A wire network of eight cells at flux 1/2 per square

· · 1 2 3 ·
4 5 1 2 6 7
8 1 1 · · ·

Equal digits mark the unit squares of one cell, and thin wires follow the cells' outlines. With f = 1/2 flux quanta per square, bound the lowest eigenvalue λ of (−i d/ds − a)², where a is the vector potential along a wire and junctions are Kirchhoff. In a superconductor, λ sets the Little–Parks shift of Tc.

Bounds are rounded outwards (lower ones down, upper ones up). Percentages come from the printed bounds.

From the picture's lower left corner, the junctions are at A(3, 3), B(4, 3), C(1, 2), D(2, 2), E(4, 2), F(5, 2), G(0, 1), H(1, 1), I(3, 1), J(4, 1), K(5, 1), L(1, 0). A ring of length P whose flux is δ from an integer costs at least (2πδ/P)². Share out each wire's kinetic energy among rings:

cells enclosed | wires | P | flux | level | share | share×level ≥
3 | BE BF EF | 4 | 1/2 | π²/16 | 1/6 | 0.1028
4 | CG CH GH | 4 | 1/2 | π²/16 | 1/6 | 0.1028
5 | CD CH DH | 4 | 1/2 | π²/16 | 1/6 | 0.1028
6 | EF EJ FK JK | 4 | 1/2 | π²/16 | 1/6 | 0.1028
7 | FK FK′ | 4 | 1/2 | π²/16 | 1/6 | 0.1028
8 | GH GL HL | 4 | 1/2 | π²/16 | 1/6 | 0.1028
1, 5 | AD AI CD CH HL IL | 10 | 5/2 | π²/100 | 1/2 | 0.0493
2, 6 | AB AI BE EF FK IJ JK | 8 | 3/2 | π²/64 | 1/3 | 0.0514
1, 2, 5 | AB AD BE CD CH EJ HL IJ IL | 12 | 7/2 | π²/144 | 1/6 | 0.0114
1, 2, 8 | AB AD BE DH EJ GH GL IJ IL | 14 | 7/2 | π²/196 | 1/6 | 0.0083
1, 2, 4, 5, 8 | AB AD BE CD CG EJ GL IJ IL | 14 | 9/2 | π²/196 | 1/6 | 0.0083

No wire's shares may exceed 1 in all, and each wire collects share×level from every ring through it. The phase θ is for later.

wire | cells beside it | ℓ | θ = 2πf∫x dy | share used | cost per probability
AB | 2 | 1 | 0 | 5/6 | 0.0514 + 0.0114 + 0.0083 + 0.0083 = 0.0794
AD | 1 | 2 | −2π | 1 | 0.0493 + 0.0114 + 0.0083 + 0.0083 = 0.0773
AI | 1, 2 | 2 | −6π | 5/6 | 0.0493 + 0.0514 = 0.1007
BE | 2, 3 | 1 | −4π | 1 | 0.1028 + 0.0514 + 0.0114 + 0.0083 + 0.0083 = 0.1822
BF | 3 | 2 | −5π | 1/6 | 0.1028
CD | 5 | 1 | 0 | 1 | 0.1028 + 0.0493 + 0.0114 + 0.0083 = 0.1718
CG | 4 | 2 | 0 | 1/3 | 0.1028 + 0.0083 = 0.1111
CH | 4, 5 | 1 | −π | 1 | 0.1028 + 0.1028 + 0.0493 + 0.0114 = 0.2663
DH | 1, 5 | 2 | −2π | 1/3 | 0.1028 + 0.0083 = 0.1111
EF | 3, 6 | 1 | 0 | 2/3 | 0.1028 + 0.1028 + 0.0514 = 0.2570
EJ | 2, 6 | 1 | −4π | 2/3 | 0.1028 + 0.0114 + 0.0083 + 0.0083 = 0.1308
FK | 6, 7 | 1 | −5π | 2/3 | 0.1028 + 0.1028 + 0.0514 = 0.2570
FK′ | 7 | 3 | −6π | 1/6 | 0.1028
GH | 4, 8 | 1 | 0 | 1/2 | 0.1028 + 0.1028 + 0.0083 = 0.2139
GL | 8 | 2 | 0 | 1/2 | 0.1028 + 0.0083 + 0.0083 = 0.1194
HL | 1, 8 | 1 | −π | 5/6 | 0.1028 + 0.0493 + 0.0114 = 0.1635
IJ | 2 | 1 | 0 | 5/6 | 0.0514 + 0.0114 + 0.0083 + 0.0083 = 0.0794
IL | 1 | 3 | −3π | 1 | 0.0493 + 0.0114 + 0.0083 + 0.0083 = 0.0773
JK | 6 | 1 | 0 | 1/2 | 0.1028 + 0.0514 = 0.1542

The cheapest wire bounds the whole, so λ ≥ 0.0773, set by AD and IL. From above, London's trial state has constant modulus. If its phase winds (2, 1, 0, 0, 1, 1, 0, 1) times around the cells, its loop currents 2πj obey Kirchhoff's equations, with lengths as resistances and winding − flux as the source:

10j₁ − 2j₂ − 2j₅ − j₈ = 2 − 2
−2j₁ + 6j₂ − j₃ − j₆ = 1 − 1
−j₂ + 4j₃ − j₆ = −1/2
4j₄ − j₅ − j₈ = −1/2
−2j₁ − j₄ + 4j₅ = 1 − 1/2
−j₂ − j₃ + 4j₆ − j₇ = 1 − 1/2
−j₆ + 4j₇ = −1/2
−j₁ − j₄ + 4j₈ = 1 − 1/2

Thus j ≈ (0.03931, 0.00809, −0.10440, −0.06301, 0.12890, 0.07432, −0.10642, 0.11907), and Σj×(right side) ≈ 0.29806. Times 4π², over the total length 29, this gives λ ≤ 0.4058. The windings (2, 1, 0, 1, 0, 1, 0, 0) give the next-lowest value, 0.4088.

Solving on each wire gives an exact count. The levels below k² number Σ⌊kℓ/π⌋ plus the negative pivots of the Hermitian matrix with diagonal Σ cot kℓ and off-diagonals −Σexp(iθ)/sin kℓ.

Here every kℓ is below π, so only the pivots count.

k | pivots, A to L | count
0.4387 | 3.79, 3.63, 5.09, 2.08, 4.74, 4.41, 3.28, 5.11, 2.29, 1.98, 1.69, 0.0017 | 0
0.4388 | 3.79, 3.63, 5.09, 2.08, 4.74, 4.41, 3.28, 5.11, 2.29, 1.98, 1.68, −0.0067 | 1

The count gives 0.192457 ≤ λ ≤ 0.192546. The rings reach 40% of that upper bound, and London's exceeds it by 111%.

The three methods at this and other fields:

flux f | rings' bound, best shares | λ | London's bound | windings
1/12 | 0.0314 | 0.0677 to 0.0678 | 0.0772 | (1, 0, 0, 0, 0, 0, 0, 0)
1/6 | 0.0486 | 0.120 to 0.121 | 0.142 | (1, 0, 0, 0, 0, 0, 0, 0)
1/4 | 0.0685 | 0.181 to 0.182 | 0.223 | (1, 1, 0, 0, 0, 0, 0, 0)
1/3 | 0.0392 | 0.223 to 0.224 | 0.367 | (2, 1, 0, 0, 0, 0, 0, 0)
5/12 | 0.0685 | 0.194 to 0.195 | 0.361 | (2, 1, 0, 1, 0, 1, 0, 0)
1/2 | 0.0832 | 0.192457 to 0.192546 | 0.406 | (2, 1, 0, 0, 1, 1, 0, 1)